Replacing the long-range repulsion in an 11-dot piece of the triangular lattice by a short-range lower bound

The dots, with one orbital each, lie on a triangular grid:

 1   2   3   4   5
   6   7   8   9
        10
      11

The 18 nearest-neighbour bonds are 1–2–3–4–5, 6–7–8–9, 10–11, 1–6, 2–6, 2–7, 3–7, 3–8, 4–8, 4–9, 5–9, 7–10 and 8–10. The Hamiltonian is H = −t Σ hᵢⱼ + U Σ nᵢ↑nᵢ↓ + Σ Vᵢⱼnᵢnⱼ, where hᵢⱼ = Σσ (c†ᵢσ cⱼσ + h.c.) hops along a bond. Here t = 1 and U = 20, so energies are in units of t. The last sum has each pair of dots once. At r spacings apart, Vᵢⱼ is 6/r rounded to 0.01.

E₀ is the lowest energy of this finite extended Hubbard model with three electrons. How much of the repulsion can a short-range model keep, while staying below it as an operator?

Bounds are rounded outwards (lower ones down, upper ones up), and the uniform repulsion W is rounded down. Errors come from the printed numbers.

Up to one-body terms the repulsion is ½Σᵢⱼ Vᵢⱼnᵢnⱼ, with Vᵢᵢ = U. Some of its rows are:
dot 1: 20.00, 6.00, 3.00, 2.00, 1.50, 6.00, 3.46, 2.27, 1.66, 2.27, 2.00
dot 2: 6.00, 20.00, 6.00, 3.00, 2.00, 6.00, 6.00, 3.46, 2.27, 3.00, 2.27
dot 3: 3.00, 6.00, 20.00, 6.00, 3.00, 3.46, 6.00, 6.00, 3.46, 3.46, 2.27
dot 4: 2.00, 3.00, 6.00, 20.00, 6.00, 2.27, 3.46, 6.00, 6.00, 3.00, 2.00
dot 5: 1.50, 2.00, 3.00, 6.00, 20.00, 1.66, 2.27, 3.46, 6.00, 2.27, 1.66
dot 6: 6.00, 6.00, 3.46, 2.27, 1.66, 20.00, 6.00, 3.00, 2.00, 3.46, 3.00

Put xᵢ = nᵢ − ρᵢ, with ρ = (0.43, 0.27, 0.08, 0.25, 0.42, 0.23, 0.12, 0.12, 0.25, 0.28, 0.55) rounded from the density of H's numerical ground state and adjusted so that Σxᵢ = 0; all eigenvalues below are on such neutral vectors. If V − W is positive semidefinite on them, dropping ½x·(V − W)x can only lower the energy. This is Onsager's argument, and it leaves the repulsion W and a one-body potential. The simpler model's ground state, tried in the full H, also gives an upper bound. A uniform on-site W can be as large as V's least eigenvalue, 11.818, whose charge pattern is (0.19, −0.34, 0.27, 0.10, −0.21, −0.12, 0.32, −0.65, 0.35, 0.21, −0.11). With W = 11.81, the dropped term's mean in H's numerical ground state is spread over V's eigenvectors as follows.

eigenvalue v | ⟨x²⟩ along it | ½(v − 11.81)⟨x²⟩
11.818 | 0.1973 | 0.001
11.847 | 0.1870 | 0.003
12.268 | 0.2562 | 0.059
13.586 | 0.3353 | 0.298
13.735 | 0.2607 | 0.251
14.873 | 0.2729 | 0.418
15.696 | 0.2245 | 0.436
19.426 | 0.1519 | 0.578
22.084 | 0.0740 | 0.380
27.120 | 0.0273 | 0.209

A small semidefinite program then chooses, for each of three ranges, a W that is positive semidefinite on neutral vectors and makes that mean nearly least, and V − W ⪰ 0 is checked exactly after rounding. The longest-ranged W is not shown. The table has each entry where some W isn't 0.

dot or pair | V | W on-site | W up to one bond
1 | 20.00 | 13.51 | 17.24
2 | 20.00 | 12.52 | 16.19
3 | 20.00 | 10.03 | 14.86
4 | 20.00 | 12.79 | 15.84
5 | 20.00 | 13.24 | 17.00
6 | 20.00 | 12.67 | 15.55
7 | 20.00 | 9.78 | 14.11
8 | 20.00 | 9.62 | 14.57
9 | 20.00 | 13.17 | 15.92
10 | 20.00 | 11.25 | 15.11
11 | 20.00 | 15.36 | 17.34
1–2 | 6.00 | 0 | 3.03
1–6 | 6.00 | 0 | 2.60
2–3 | 6.00 | 0 | 1.89
2–6 | 6.00 | 0 | 2.28
2–7 | 6.00 | 0 | 1.52
3–4 | 6.00 | 0 | 1.85
3–7 | 6.00 | 0 | 1.38
3–8 | 6.00 | 0 | 1.52
4–5 | 6.00 | 0 | 2.68
4–8 | 6.00 | 0 | 1.57
4–9 | 6.00 | 0 | 2.28
5–9 | 6.00 | 0 | 2.72
6–7 | 6.00 | 0 | 1.34
7–8 | 6.00 | 0 | 1.40
7–10 | 6.00 | 0 | 1.31
8–9 | 6.00 | 0 | 1.70
8–10 | 6.00 | 0 | 1.50
10–11 | 6.00 | 0 | 2.69

Each interacting model's energy is certified by Cholesky factorization in every spin sector, in about 0.03 s. The best determinant found, with Sᶻ = 3/2, gives 0.821, which is 0.141 above the last row's upper bound. Errors are measured from that bound, as shares of this correlation energy.

W | largest eigenvalue of V − W | dropped term's mean in H's state | Σ⟨nᵢ↑nᵢ↓⟩ in the simpler model | E₀ ≥ | E₀ ≤ | lower bound's error
none (Hartree) | 27.12 | 14.367 | 0.29 | −20.394 | 8.474 | 14946%
uniform on-site | 15.31 | 2.633 | 0.03 | −3.094 | 1.986 | 2677%
on-site | 14.45 | 1.800 | 0.03 | −2.637 | 2.471 | 2352%
up to one bond | 5.67 | 0.450 | 0.01 | 0.168 | 0.760 | 363%
up to two bonds | 3.25 | 0.175 | 0.003 | 0.497 | 0.688 | 130%
all of V | 0.00 | 0.000 | 0.003 | 0.679 | 0.680 | –

A lower bound loses the dropped mean plus whatever the simpler model gains by relaxing: in the row “on-site”, 1.800 + 1.517 = 3.317. Cutting V off in the fluctuations x, while keeping the one-body potential, isn't safe. Taking U alone or U and the bonds' Vᵢⱼ as W leaves least eigenvalues of −8.18 and −8.17 in V − W, and gives energies of about 5.483 and 0.929, both above E₀.